Frustrating spins 1/2 and 1 on a 10-site fragment of the face-centred cubic lattice

Sites 1, 3, 8, 10 have spin s = 1; sites 2, 4, 5, 6, 7, 9 have spin s = 1/2. H = Σ J Sᵢ·Sⱼ over 12 bonds:
J = 2 on 1–2, 1–4, 3–4, 7–8, 7–10, 9–10
J = 1 on 2–5, 4–6, 5–7, 6–9
J = x on 1–5, 6–10
As x rises from 0, bound the first point x* at which the ground state's total spin changes.

Bounds are rounded outwards (lower ones down, upper ones up), and the intercepts and slopes of the states' lines are rounded up. Percentages come from the printed bounds.

Write H = A + xB. For x ≤ 0, Lieb–Mattis applies to the sublattices {1,3,5,6,8,10} and {2,4,7,9}, of spins 4×1 + 2×1/2 = 5 and 4×1/2 = 2, so S = 3. Let E be the lowest energy with S = 3, and F that of the other 7 sectors. Certified diagonalization (<0.1 s) gives, at x = 0:
S | multiplets | energy ≥ | slope ⟨B⟩ ≤
0 | 102 | −9.883 | −0.189
1 | 250 | −10.000 | 0.033
2 | 276 | −10.219 | 0.520
3 | 204 | −10.431 | 0.840
4 | 107 | −7.425 | 0.865
5 | 39 | −4.301 | 0.846
6 | 9 | 1.332 | 0.971
The one sector left out has energy ≥ 6.999.

Split B into solvable pieces:
  S₁·S₅ ≥ −(1/2)×(1 + 1) = −1; likewise S₆·S₁₀
So B ≥ −2×1 = −2. By Weyl, F ≥ −10.219 − 2x while E's state at x = 0 gives E ≤ −10.43 + 0.84x, so x* ≥ 0.211/2.84 ≥ 0.0742.

E and F are concave, so they lie above their chords and below their states' lines ⟨A⟩ + x⟨B⟩. The spin holds while one of E's lines is under F's chords, and has changed once one of F's lines is under E's chords. A coarse scan first finds the spin changed at x = 0.5, so start there.
x = 0.5: E ≥ −10.033 with line −10.403 + 0.743x, and F ≥ −10.29 (S = 0) with line −9.685 − 1.208x.
  −10.43 + 0.84x minus F's chord is −0.211 at 0 and 0.28 at 0.5, so x* ≥ 0.5×0.211/0.491 ≥ 0.21.
  −9.685 − 1.208x minus E's chord is 0.746 at 0 and −0.256 at 0.5, so x* ≤ 0.5×0.746/1.002 ≤ 0.38.
x = 0.3: E ≥ −10.186 with line −10.422 + 0.791x, and F ≥ −10.135 (S = 2) with line −10.138 + 0.011x.
  [0, 0.3] is safe: at worst, at 0.3, −10.184 < −10.135.
  −10.422 + 0.791x minus F's chord is −0.0497 at 0.3 and 0.2635 at 0.5, so x* ≥ 0.3 + 0.2×0.0497/0.3132 ≥ 0.331.
  −10.138 + 0.011x minus E's chord is 0.0513 at 0.3 and −0.0995 at 0.5, so x* ≤ 0.3 + 0.2×0.0513/0.1508 ≤ 0.369.
x = 0.39: E ≥ −10.116 with line −10.416 + 0.771x, and F ≥ −10.164 (S = 0) with line −9.741 − 1.082x.
  −10.416 + 0.771x minus F's chord is −0.0497 at 0.3 and 0.04869 at 0.39, so x* ≥ 0.3 + 0.09×0.0497/0.09839 ≥ 0.345.
  −9.741 − 1.082x minus E's chord is 0.1204 at 0.3 and −0.04698 at 0.39, so x* ≤ 0.3 + 0.09×0.1204/0.16738 ≤ 0.365.
x = 0.35: E ≥ −10.1467 with line −10.4195 + 0.7796x, and F ≥ −10.1366 (S = 2) with line −10.1109 − 0.0732x.
  [0.3, 0.35] is safe: at worst, at 0.35, −10.146 < −10.137.
  −10.4195 + 0.7796x minus F's chord is −0.01004 at 0.35 and 0.048544 at 0.39, so x* ≥ 0.35 + 0.04×0.01004/0.058584 ≥ 0.3568.
  −10.1109 − 0.0732x minus E's chord is 0.01018 at 0.35 and −0.023448 at 0.39, so x* ≤ 0.35 + 0.04×0.01018/0.033628 ≤ 0.3622.
x = 0.365: E ≥ −10.135 with line −10.4183 + 0.7763x, and F ≥ −10.1379 (S = 2) with line −10.1024 − 0.0971x.
  −10.4195 + 0.7796x minus F's chord is −0.01004 at 0.35 and 0.002954 at 0.365, so x* ≥ 0.35 + 0.015×0.01004/0.012994 ≥ 0.3615.
  −10.1024 − 0.0971x minus E's chord is 0.010315 at 0.35 and −0.0028415 at 0.365, so x* ≤ 0.35 + 0.015×0.010315/0.0131565 ≤ 0.3618.

So 0.3615 ≤ x* ≤ 0.3618. The width is 0.083% of the lower end, and Weyl's bound reached 21% of that end. To first order in x, S = 0 would cross at (−9.883 + 10.431)/(0.84 + 0.189) ≈ 0.533. Classical spins start to cant near 0.400. Further diagonalization finds a ground state with S = 2 at x = 0.363; S = 0 at x = 0.5, 1, 1.5, 2, 3, 5 and 10.